Coupled CH₃ and SnH₃ tops in ethylstannane

In ethylstannane (SMILES C[CH2][SnH3]), top 1 is a CH₃ on C and top 2 a SnH₃ on C. Let φᵢ be top i's angle from the potential's minimum, right-handed about the bond that points out to it. With pᵢ = −i∂/∂φᵢ, yᵢ = 1 − cos 3φᵢ and sᵢ = sin 3φᵢ, the model on the torus is, in cm⁻¹,

H = 5.85p₁² + 3.08p₂² − 1.32p₁p₂ + 532y₁ + 133y₂ − 2y₁y₂ + 4s₁s₂.

The potential was fitted to MP2/def2-TZVP energies of relaxed structures (rms error 3 cm⁻¹), and the kinetic terms come from the moments of inertia; the rounded numbers define H. Each pᵢ is conserved modulo 3. Let E(σ₁,σ₂) be the lowest level with pᵢ ≡ σᵢ, and bound E(0,0), E(1,0), E(0,1), E(1,1) and E(1,−1) well enough to order them. All claims are about this model, not about experiment.

Bounds, including derived ones and the separated tops' levels, are rounded outwards (lower ones down, upper ones up), unless marked ≈. The percentage comes from the printed numbers.

First separate the tops, using −1.32p₁p₂ ≥ −0.66(p₁² + p₂²), −2y₁y₂ ≥ −(y₁² + y₂²) and 4s₁s₂ ≥ −2(s₁² + s₂²), with y² = 2y − s². Then H ≥ h₁ + h₂, with h₁ = 5.19p₁² + 530y₁ − s₁² and h₂ = 2.42p₂² + 131y₂ − s₂². Plane waves with a bounded tail give their two lowest levels from below: h₁ has 108.075 and 317.898 for σ = 0, and 108.075 and 317.897 for σ = ±1; h₂ has 36.121 and 105.391 for σ = 0, and 36.122 and 105.364 for σ = ±1. The sum of the two tops' lowest levels bounds a sector's lowest level. The smaller sum with one top excited, β, bounds its next level.

sector | separable bound | β
(0,0) | 144.196 | 213.466
(1,0) | 144.196 | 213.466
(0,1) | 144.197 | 213.439
(1,1) | 144.197 | 213.439
(1,−1) | 144.197 | 213.439

Against the upper bound E(0,0) ≤ 155.621253 found below, this is 11.4 too low (7.3% of E(0,0), in 400 ms), whereas the product state closest to the last Ritz vector below gives E(0,0) ≤ 156.04, 0.42 higher. Switching on one coupling at a time (uncertified), −1.32p₁p₂ moves the level by −0.35 and leaves a slack of 11; −2y₁y₂ moves the level by −0.036 and leaves a slack of 0.072; 4s₁s₂ moves the level by −0.0025 and leaves a slack of 0.88.

In waves with pᵢ = σᵢ + 3kᵢ, the diagonal is the kinetic energy plus 663, and the elements for a step in (p₁, p₂) are −265 for ±(3, 0), −65.5 for ±(0, 3), −1.5 for ±(3, 3) and 0.5 for ±(3, −3). Keep |kᵢ| ≤ M. The Ritz vector's mean and variance, evaluated exactly, go into Temple's inequality with β. In the table it first beats the separable bound at M = 4, where it is 155.6449 − 38.335/(213.466 − 155.6449) ≈ 154.982 for E(0,0). Differences between sectors are taken before the levels' bounds are rounded.

M | E(0,0) | E(1,0) − E(0,0) | E(0,1) − E(0,0) | E(1,1) − E(1,−1) | time
1 | no bound | no bound | no bound | no bound | 7 ms
2 | [26, 166] | [−156, 141] | [−141, 139] | [−159, 161] | 20 ms
3 | [143, 157] | [−17, 14] | [−14, 13] | [−18, 18] | 30 ms
4 | [154.98, 155.65] | [−1.1, 0.7] | [−0.7, 0.7] | [−1.1, 1.1] | 50 ms
5 | [155.604, 155.622] | [−0.033, 0.018] | [−0.015, 0.020] | [−0.034, 0.034] | 80 ms
6 | [155.62102, 155.62126] | [−0.00051, 0.00028] | [0.00217, 0.00266] | [−0.0006, 0.0006] | 100 ms
7 | [155.621250, 155.621253] | [2.64×10⁻⁵, 3.37×10⁻⁵] | [0.0024127, 0.0024167] | [−6×10⁻⁶, 6×10⁻⁶] | 200 ms
8 | [155.621252, 155.621253] | [3.1585×10⁻⁵, 3.1627×10⁻⁵] | [0.0024147, 0.0024148] | [−3.7×10⁻⁸, 2.5×10⁻⁸] | 200 ms
9 | [155.621252, 155.621253] | [3.1616×10⁻⁵, 3.1617×10⁻⁵] | [0.0024147, 0.0024148] | [−6.22×10⁻⁹, −5.98×10⁻⁹] | 200 ms
10 | [155.621252, 155.621253] | [3.1616×10⁻⁵, 3.1617×10⁻⁵] | [0.0024147, 0.0024148] | [−6.1042×10⁻⁹, −6.1035×10⁻⁹] | 400 ms

The sign of E(1,0) − E(0,0) is fixed at M = 7, the sign of E(0,1) − E(0,0) is fixed at M = 6 and the sign of E(1,1) − E(1,−1) is fixed at M = 9. The last row's bounds also put E(0,1) − E(1,0) in [0.0023831, 0.0023832] and E(1,1) − E(0,1) in [3.1607×10⁻⁵, 3.1608×10⁻⁵], so the order in ethylstannane is E(0,0) < E(1,0) < E(0,1) < E(1,1) < E(1,−1). The splitting E(1,0) − E(0,0) is 947.82 to 947.86 kHz. For independent tops the splittings would add; here the mean of E(1,±1) departs from that by an amount in [−5.48×10⁻⁹, −5.47×10⁻⁹]. Alone, and uncertified, −1.32p₁p₂ would make E(1,1) − E(1,−1) equal to −5.8×10⁻⁹, and 4s₁s₂ to −3.7×10⁻¹⁵.

Gaps and ratios use the printed bounds unless stated. Intermediate decimals and uncertified values are each rounded from full precision. The conclusions use the row M = 10.